Free energy of a mixed-spin Heisenberg cluster of five sites

Quantum spins a, b, c, e of size 2 and d of size 1 have H = ΣJ S·S′ = a·e + b·c + b·d + c·d + d·e. With ħ and Boltzmann's constant 1, bound F = −T ln Z at T = 4.

Bounds are rounded outwards (lower ones down, upper ones up), and the gaps between them come from the printed numbers.

There are 5⁴ × 3 = 1875 states. With X = S(S + 1) = 6 and 2, the means mₙ of Hⁿ over them are m₁ = 0, m₂ = ΣJ²XX′/3 = (2×6² + 3×2×6)/3 = 36 and, with one triangle, bcd, m₃ = (2/3)ΣΠ(JX) − ΣJ³XX′/6 = (2/3)(72) − 108/6 = 30. Exact integer traces give the next ones as 16392/5, 6902, 2077896/5, 6855086/5.

Adding angular momenta, e·(a + d) ≥ −8 and (b·c + b·d + c·d) ≥ −7, so H ≥ −15. Parallel spins give the ceiling 14.

Z/1875 is the mean over the spectrum of φ(x) = exp(−(1/4)x), whose derivatives alternate in sign. A Gauss, Radau or Lobatto rule replaces the spectrum by a few weighted nodes with the same first K moments. It fixes none, one or both of those two ends as nodes, and the others are the roots of an orthogonal polynomial. By Hermite's remainder it overestimates Z if it has a node at −15, and otherwise underestimates it.
K = 2: Radau gives (4/29) φ(−15) + (25/29) φ(12/5) ≈ 5.865 + 0.473, so F ≥ −37.532.
   Radau gives (49/58) φ(−18/7) + (9/58) φ(14) ≈ 1.6068 + 0.0047, so F ≤ −32.054.
K = 3: Lobatto gives (445/6148) φ(−15) + 0.8276 φ(−11/29) + (403/4031) φ(14) ≈ 3.078 + 0.910 + 0.003, so F ≥ −35.682.
   Gauss, from the roots of 6x² − 5x − 216, gives 0.53464 φ((5 − √5209)/12) + 0.4654 φ((5 + √5209)/12) ≈ 2.1669 + 0.0932, so F ≤ −33.407.
K = 4: Radau, from the roots of 2015x² − 9835x − 52966, gives 0.03572 φ(−15) + 0.6422 φ(−3.238) + 0.3221 φ(8.119) ≈ 1.519 + 1.443 + 0.042, so F ≥ −34.546.
   Radau, from the roots of 2225x² + 9564x − 50739, gives 0.3537 φ(−7.386) + 0.589747 φ(3.08750) + 0.05654 φ(14) ≈ 2.2416 + 0.2725 + 0.0017, so F ≤ −33.835.
K = 5: Lobatto, from the roots of 766065x² + 411025x − 18562496, gives 0.020657 φ(−15) + 0.47274 φ(−5.1981) + 0.4632 φ(4.662) + 0.04344 φ(14) ≈ 0.8784 + 1.7338 + 0.1444 + 0.0013, so F ≥ −34.204.
   Gauss, from the roots of x³ − 1.5786x² − 89.751x + 26.830, gives 0.22355 φ(−8.8749) + 0.5986 φ(0.2977) + 0.1778 φ(10.16) ≈ 2.0557 + 0.5557 + 0.0140, so F ≤ −34.006.
K = 6: Radau, from the roots of x³ − 6.4372x² − 66.037x + 154.54, gives 0.012831 φ(−15) + 0.33799 φ(−6.7465) + 0.5239 φ(2.059) + 0.1253 φ(11.12) ≈ 0.5456 + 1.8256 + 0.3131 + 0.0078, so F ≥ −34.107.
   Radau, from the roots of x³ + 5.41819x² − 59.6759x − 132.725, gives 0.14125 φ(−10.044) + 0.52309 φ(−1.9957) + 0.3031 φ(6.621) + 0.03254 φ(14) ≈ 1.7398 + 0.8615 + 0.0579 + 0.0010, so F ≤ −34.059.

Twenty traces took 2 s. Gaps are relative to −T ln 1875 − F, which is 3.93 at the last row's midpoint, and K = 11 is skipped.
K | F ≥ | F ≤ | gap
6 | −34.107 | −34.059 | 1.2%
7 | −34.083 | −34.072 | 0.28%
8 | −34.0777 | −34.0757 | 0.051%
9 | −34.07671 | −34.07636 | 0.0089%
10 | −34.076539 | −34.076483 | 0.0014%
12 | −34.0765081 | −34.0765069 | 3.1×10⁻⁵%
For the lower bound at K = 6, the bond-by-bond floor −21 gives −34.159, and the floor −14.49 from a certified diagonalization gives −34.103.

The susceptibility has χT = tr M²e^(−H/T)/Z, with M = ΣSᶻ. The same rules bound that trace, on the spectrum weighted by M², and it is divided by the opposite bound on Z. The mean of M² over all states is ΣX/3 = 26/3, that of M²H is (2/9)ΣJXX′ = 24, and higher powers of H give 364, 13428/5, 589964/15, 5962012/15. With K = 12:
T | F ≥ | F ≤ | χT ≥ | χT ≤
16 | −121.682 | −121.681 | 7.273 | 7.274
8 | −62.423 | −62.422 | 6.098 | 6.099
4 | −34.077 | −34.076 | 4.351 | 4.352
2 | −21.598 | −21.596 | 2.490 | 2.494
1 | −16.87 | −16.78 | 1.12 | 1.44